Matching powers in a factorization for a quartic potential on the line

A particle on the line has H = −d²/dx² + V with V = 9x⁴/4 + 9|x|³ + 9x² − 3|x| (ħ²/2m = 1). E₀ is its lowest energy. Choose the factorization so as to cancel as much of V as possible. Does it give E₀ exactly?

Bounds are rounded outwards (lower ones down, upper ones up). Percentages come from the rounded numbers as printed.

The ground state has no node, so work among even states. By symmetry all formulas are written for x > 0.

For real W(x), integrating ‖ψ′ + Wψ‖² by parts gives H = A†A + U, with A = d/dx + W and U = V + W′ − W² (W(0) = 0 leaves no boundary term). As A†A ≥ 0, E₀ ≥ inf U, and a number lies under U if the difference can be written with no negative term. Take W = ax² + bx, and cancel the coefficients in U of
  x⁴: 9/4 − a² = 0, take a = 3/2
  x³: 9 − 2ab = 9 − 3b = 0, so b = 3

With W = 3x²/2 + 3x,
  W′ = 3x + 3 and W² = 9x⁴/4 + 9x³ + 9x²
  U = 3
is constant. A annihilates χ = exp(−∫W), and χ = e^(−x³/2 − 3x²/2) has finite energy. So E₀ = 3 exactly.

For comparison: the state ψ = e^(−a²x²/2) has ⟨xⁿ⁺²⟩/⟨xⁿ⟩ = (n + 1)/(2a²) and ⟨x⟩ = 1/(√π·a), and kinetic energy a²/2. So ⟨H⟩ = a²/2 + 27/(16a⁴) + 9/(√π·a³) + 9/(2a²) − 3/(√π·a), which has a minimum near a = 1.97, and a = 2 gives E₀ ≤ 2 + 27/256 + 9/(8√π) + 9/8 − 3/(2√π) < 3.019. That is too high by 0.59% of the zero-point energy (3.22).